Bounds on the magnetization curve of the mixed-spin (1, 1/2) Heisenberg antiferromagnet on the bilayer triakis triangular lattice, J = (1/3, 1/2, 1, 1/3)

Spins 1 (A sites) and 1/2 (B sites) sit on the infinite bilayer triakis triangular lattice. Its 2D cell has six sites (A1, A2, B1 to B4), and A1(1,0) is A1 shifted by (1,0) cells. Each cell's 21 bonds form four symmetry classes:
class 1, J₁ = 1/3: A1–A1(1,0), A1–A1(0,1), A1–A1(1,−1), A2–A2(1,0), A2–A2(0,1), A2–A2(1,−1) (in a layer, making separate nets)
class 2, J₂ = 1/2: A1–B1, A1–B1(0,−1), A1–B1(1,−1), A1–B3, A1–B3(−1,0), A1–B3(0,−1), A2–B2, A2–B2(0,−1), A2–B2(1,−1), A2–B4, A2–B4(−1,0), A2–B4(0,−1) (in a layer, making separate nets)
class 3, J₃ = 1: A1–A2 (rungs, making dimers)
class 4, J₄ = 1/3: B1–B2, B3–B4 (rungs, making dimers)
H = Σ J Sᵢ·Sⱼ − h Σ Sᶻᵢ counts each bond once, with ħ = 1. Bound the ground-state energy per site e at every h ≥ 0, and the field h* at which all spins become polarized.

Decimal bounds and ranges are rounded outwards (lower ends down, upper ends up), the cone's coefficient of sin²θ up and its highest h down. Gaps and the trial energy's size come from the rounded bounds.

Let c₁, c₂, c₃, c₄ be the mean of ⟨S·S⟩ over each class, and m that of ⟨Sᶻ⟩, which by site letter is m = (1/3)m(A) + (2/3)m(B). Then e = (1/3)c₁ + c₂ + (1/6)c₃ + (1/9)c₄ − hm. A piece with total spin T has Tᶻ ≤ T, so any rising line under its levels, plotted against T, is an operator inequality in Tᶻ. Averaged over the piece's symmetry copies, it holds for these means in any state. S₁, S₂, … are a piece's spins as listed, and a sum of spins shares its letter with its quantum number.

The bond A1–A1(1,0) has levels −2, −1, 1 at T = 0, 1, 2, so c₁ ≥ max[−2, 2m(A) − 2, 4m(A) − 3].
The bond B1–A1 has levels −1, 1/2 at T = 1/2, 3/2, so c₂ ≥ max[−1, (3/2)m(A) + (3/2)m(B) − 7/4].
The bond A1–A2 likewise gives c₃ ≥ max[−2, 2m(A) − 2, 4m(A) − 3].
The bond B1–B2 has levels −3/4, 1/4 at T = 0, 1, so c₄ ≥ max[−3/4, 2m(B) − 3/4].
(a) On the tetrahedron {B3, A1, A1(1,0), A1(0,1)}, T = S₁+S₂+S₃+S₄ gives S₁·S₂ + S₁·S₃ + S₁·S₄ + S₂·S₃ + S₂·S₄ + S₃·S₄ = (1/2)T(T+1) − 27/8. Its lowest level for each T is −3, −3/2, 1, 9/2 at T = 1/2, 3/2, 5/2, 7/2, and Tᶻ averages to 3m(A) + m(B). So
  3c₁ + 3c₂ ≥ max[−3, (9/2)m(A) + (3/2)m(B) − 15/4, (15/2)m(A) + (5/2)m(B) − 21/4, (21/2)m(A) + (7/2)m(B) − 31/4].
(b) On the seven-arm star {A1, B1, B3, B1(0,−1), B3(−1,0), B3(0,−1), B1(1,−1), A2}, K = S₂+…+S₈ and T = S₁+K give S₁·K = (1/2)T(T+1) − (1/2)K(K+1) − 1. Its lowest level for each T is −2, −3, −4, −5, −1, 4 at T = 0, 1, 2, 3, 4, 5, and Tᶻ averages to 2m(A) + 6m(B). So
  6c₂ + c₃ ≥ max[−5, 8m(A) + 24m(B) − 17, 10m(A) + 30m(B) − 21].
(c) On the tetrahedron {B1, A1, A1(0,1), A1(−1,1)}, K = S₂+S₃+S₄ and T = S₁+K give 4S₁·K + S₂·S₃ + S₂·S₄ + S₃·S₄ = 2T(T+1) − (3/2)K(K+1) − 9/2. Its lowest level for each T is −6, −6, −5, 9 at T = 1/2, 3/2, 5/2, 7/2, and Tᶻ averages to 3m(A) + m(B). So
  3c₁ + 12c₂ ≥ max[−6, 3m(A) + m(B) − 15/2, 42m(A) + 14m(B) − 40].

Minimizing e under these, with c₁ ≤ 1, c₂ ≤ 1/2, c₃ ≤ 1, c₄ ≤ 1/4, |m(A)| ≤ 1 and |m(B)| ≤ 1/2, gives a broken line:
h | optimal c₁, c₂, c₃, c₄ | optimal m(A), m(B) | e ≥
0 to 1/3 | −2/3, −1/3, −2, −3/4 | 0, 0 | −35/36
1/3 to 3/2 | −2/3, −1/3, −2, 1/4 | 0, 1/2 | −31/36 − (1/3)h
3/2 to 30/7 | −4/9, −7/18, −16/9, 1/4 | 1/9, 1/2 | −29/36 − (10/27)h
30/7 to 23/5 | 0, −1/2, −14/11, 3/44 | 4/11, 9/22 | −31/44 − (13/33)h
23/5 to 11/2 | −1/3, −1/6, −4/3, 1/4 | 1/3, 1/2 | −17/36 − (4/9)h
11/2 to 13/2 | −1/12, 0, −1, 1/4 | 1/2, 1/2 | −1/6 − (1/2)h
13/2 to 15/2 | 1/6, 1/6, −1/3, 1/4 | 2/3, 1/2 | 7/36 − (5/9)h
above 15/2 | 1, 1/2, 1, 1/4 | 1, 1/2 | 37/36 − (2/3)h
As e is concave in h, and its slope is at least −2/3, only the corners need proof, each by a positive combination of the inequalities. For example:
  h = 0: e = (1/6)c₃ + (1/9)c₄ + (1/9)(c₁ + c₂) + (2/9)(c₁ + 4c₂) ≥ −1/3 − 1/12 − 1/9 − 4/9 = −35/36
  h = 23/5: e = (1/18)(c₃ − 2m(A)) + (1/9)(c₄ − 2m(B)) + (3/20)(2c₁ + 2c₂ − 3m(A) − m(B)) + (1/180)(6c₁ + 6c₂ − 15m(A) − 5m(B)) + (1/9)(6c₂ + c₃ − 8m(A) − 24m(B)) ≥ −1/9 − 1/12 − 3/8 − 7/120 − 17/9 = −151/60
  h = 15/2: e = (19/18)(−m(B)) + (1/18)(c₃ − 4m(A)) + (1/9)(c₄ − 2m(B)) + (1/18)(6c₁ + 6c₂ − 21m(A) − 7m(B)) + (1/9)(6c₂ + c₃ − 10m(A) − 30m(B)) ≥ −19/36 − 1/6 − 1/12 − 31/36 − 7/3 = −143/36

Trial states give upper bounds. In the cone state the spins have azimuth 0° at A1, 180° at A2, 90° at B1, 270° at B2, 120° at B3, 300° at B4, advancing by 300° and 210° per cell along the axes, and one polar angle θ. So e ≤ −0.4851 sin²θ + (37/36) cos²θ − (2/3)h cos θ, which is least at cos θ ≈ 0.2203 h, up to 1.
State 1 has each class-3 bond at its lowest level with T = Tᶻ = 0, and the other spins up: c₁ = 0, c₂ = 0, c₃ = −2, c₄ = 1/4 and m = 1/3, so e ≤ −11/36 − (1/3)h.
State 2 has each class-3 bond at its lowest level with T = Tᶻ = 1, and the other spins up: c₁ = 1/4, c₂ = 1/4, c₃ = −1, c₄ = 1/4 and m = 1/2, so e ≤ 7/36 − (1/2)h.
State 3 has all spins up: c₁ = 1, c₂ = 1/2, c₃ = 1, c₄ = 1/4 and m = 2/3, so e ≤ 37/36 − (2/3)h.

The pieces are added one at a time below. Gaps are relative to 0.485, the size of the trial energy at h = 0. The last column is what the inequalities allow once e is at most the trial energy, before that is rounded.
h | e ≥ from bonds | with (a) | with (b) | with (c) | e ≤ | gap | m over its saturated value
0 | −2.084 | −1.417 | −1.084 | −0.973 | −0.485 (cone) | 101% | ≤ 0.67
2 | −2.639 | −1.973 | −1.639 | −1.547 | −0.972 (state 1) | 119% | ≤ 0.82
4 | −3.306 | −2.639 | −2.306 | −2.288 | −1.805 (state 2) | 99.6% | 0.34 to 0.93
6 | −3.973 | −3.362 | −3.167 | −3.167 | −2.972 (state 3) | 40% | 0.53 to 1.00

Above h = 15/2 the lower bound equals the polarized state's energy, so h* ≤ 15/2. The cone is lower than that state up to h = 4.538. Small tilts εu, with u = 8, −8, −1, 1, −1, 1 on A1, A2, B1, B2, B3, B4 and reversed with each step along the first axis, do better. As Σ(uᵢ − uⱼ)² is 1024, 844, 256 and 8 by class, they change a cell's energy by ε²/2 times hΣSᵢuᵢ² − ΣJSᵢSⱼ(uᵢ − uⱼ)² = 130h − 809, which is negative for h < 809/130. So 6.223 ≤ h* ≤ 7.500.